Is there a gap in a weighted Motzkin chain?

Each site of an infinite chain has the states |0⟩, |u⟩, |d⟩, and H = Σhᵢ, where hᵢ acts on 2 consecutive sites as P₁ + P₂ + P₃, with orthogonal projectors on
P₁: |0u⟩ − 3|u0⟩
P₂: 2|d0⟩ − |0d⟩
P₃: |00⟩ − 3|ud⟩
Bound Δ, the infimum of the positive spectrum over all finite defects and domain walls between zero-energy states.

All bounds are rounded outwards (lower ones down, upper ones up). The percentage width comes from the printed bounds, as does the percentage after “at least”, which is rounded down.

The moves conserve the count N(u) − N(d). Up to period 3, the repeating patterns on which no term acts are u and d.

Upper bounds. H maps a finite defect in such patterns only to other shapes and positions of it, and any positive level among these is at least Δ (z is the Bloch phase per step, tried at ±1). A search of hundreds of defects for low levels gave these examples:
- …uuu 0 uuu… only hops, in steps of 1. On it 10H = 10 − 3z − 3z⁻¹. At z = 1 this is 2/5.
- …ddd 0 ddd… only hops, in steps of 1. On it 5H = 5 − 2z − 2z⁻¹. At z = 1 this is 1/5.

On 3 sites, h₁+h₂ splits the strings on which it acts into connected classes:
000 0ud u0d ud0: [[2,−3,0,−3], [−3,10,−3,0], [0,−3,11,−4], [−3,0,−4,17]]/10, characteristic polynomial 200x⁴ − 800x³ + 1000x² − 400x + 9, eigenvalues 0.0239, 0.783, 1.22, 1.98
00u 0u0 u00 uud udu: [[2,−3,0,0,−3], [−3,10,−3,0,0], [0,−3,10,−3,0], [0,0,−3,9,0], [−3,0,0,0,9]]/10, characteristic polynomial x(100x² − 150x + 53)(100x² − 250x + 153), eigenvalues 0, (15 − √13)/20, (15 + √13)/20, (25 − √13)/20, (25 + √13)/20
00d 0d0 udd d00 dud: [[3,−4,−3,0,0], [−4,10,0,−4,0], [−3,0,9,0,0], [0,−4,0,9,−3], [0,0,0,−3,9]]/10, characteristic polynomial x(1250x⁴ − 5000x³ + 7175x² − 4350x + 927), eigenvalues 0, 0.496, 0.921, 1.08, 1.50
0uu u0u uu0: [[1,−3,0], [−3,10,−3], [0,−3,9]]/10, eigenvalues 0, 7/10, 13/10
0du d0u du0: [[2,−4,0], [−4,9,−3], [0,−3,9]]/10, characteristic polynomial x(25x² − 50x + 23), eigenvalues 0, (5 − √2)/5, (5 + √2)/5
0dd d0d dd0: [[1,−2,0], [−2,5,−2], [0,−2,4]]/5, eigenvalues 0, 3/5, 7/5

A short certificate, checked exactly, is M = 0.32{h₁,h₂} + 0.43{h₂,h₃} + 0.25{h₃,h₄} + 0.7{h₁,h₃} + 0.3{h₂,h₄} + {h₁,h₄} + ΣᵢΣ_P aᵢ(P) Pᵢ ≥ 0, where h = ΣP:
projector | a₁, a₂, a₃, a₄ | 1 − Σa
P₁ | 0.18, 0.39, 0.3, 0.07 | 0.06
P₂ | 0.08, 0.47, 0.3, 0.09 | 0.06
P₃ | 0.5, 0.24, 0.12, 0.08 | 0.06
The anticommutators have total weight 1 at each distance up to 3, as in H², and farther terms commute and have products ≥ 0. So the translates of M add up to at most H² − 0.06H, and Δ ≥ 0.06.

Lower bounds. Let εₘ be the least nonzero level of m consecutive terms with open ends. Terms more than 1 apart commute, so their products are ≥ 0, and ‖h‖ ≤ 1. Squaring the block and adding its translates, as Knabe did, then gives Δ ≥ (mεₘ − 1)/(m − 1), which no length below makes positive. More flexibly, a semidefinite program makes Σᵢⱼhᵢhⱼ/(m − |i − j|) − γΣhᵢ/m + Y⊗1 − 1⊗Y ≥ 0 on the block, where Y acts on the excited states of m − 1 terms, within each class of strings that they connect. Over all translates Y cancels and only distant products are missing, so H² ≥ γH and Δ ≥ γ.
m | largest matrix | εₘ ≥ | in the class of | unknowns in Y | γ | seconds
2 | 5 | 0.0239 | 000 | 3 | fails (≈ −0.38) | 0.02
3 | 12 | 0.0194 | 000d | 39 | 0.131 | 0.08
4 | 30 | 0.0183 | 000dd | 333 | 0.19973 | 0.2
5 | 76 | 0.0180 | 000ddd | 2550 | 0.199999 | 4
6 | 196 | 0.0180 | 000dddd | – | not run | 0.2

What mattered at m = 4. Each version of that inequality is limited by a worst block state (uncertified), whose products at distance 0, 1, … add up to about the best γ, in units of its energy. With Y = 0 it has 48, 51, 1, ≈0% of its energy on successive terms, whereas Y forces equal shares.
version | % of its energy in the leading parts of h | products by distance | γ
Y = 0 | P₂: 48, P₃: 38, P₁: 14 | 1.000, −1.319, 0.025, 0.001 | none
no products beyond distance 1 | P₂: 69, P₃: 23, P₁: 8 | 1.0000, −0.9193 | 0.0807
full | P₂: 76, P₃: 20, P₁: 4 | 1.000, −0.864, 0.043, 0.021 | 0.19973

So 0.199999 ≤ Δ ≤ 1/5, a width of under 0.001% of the upper bound. The level ε₆ ≤ 0.0181, with 44, 52, 4, <1, <1, ≈0% of its energy on successive terms, lies at least 90% below Δ: the ends put it inside the bulk gap.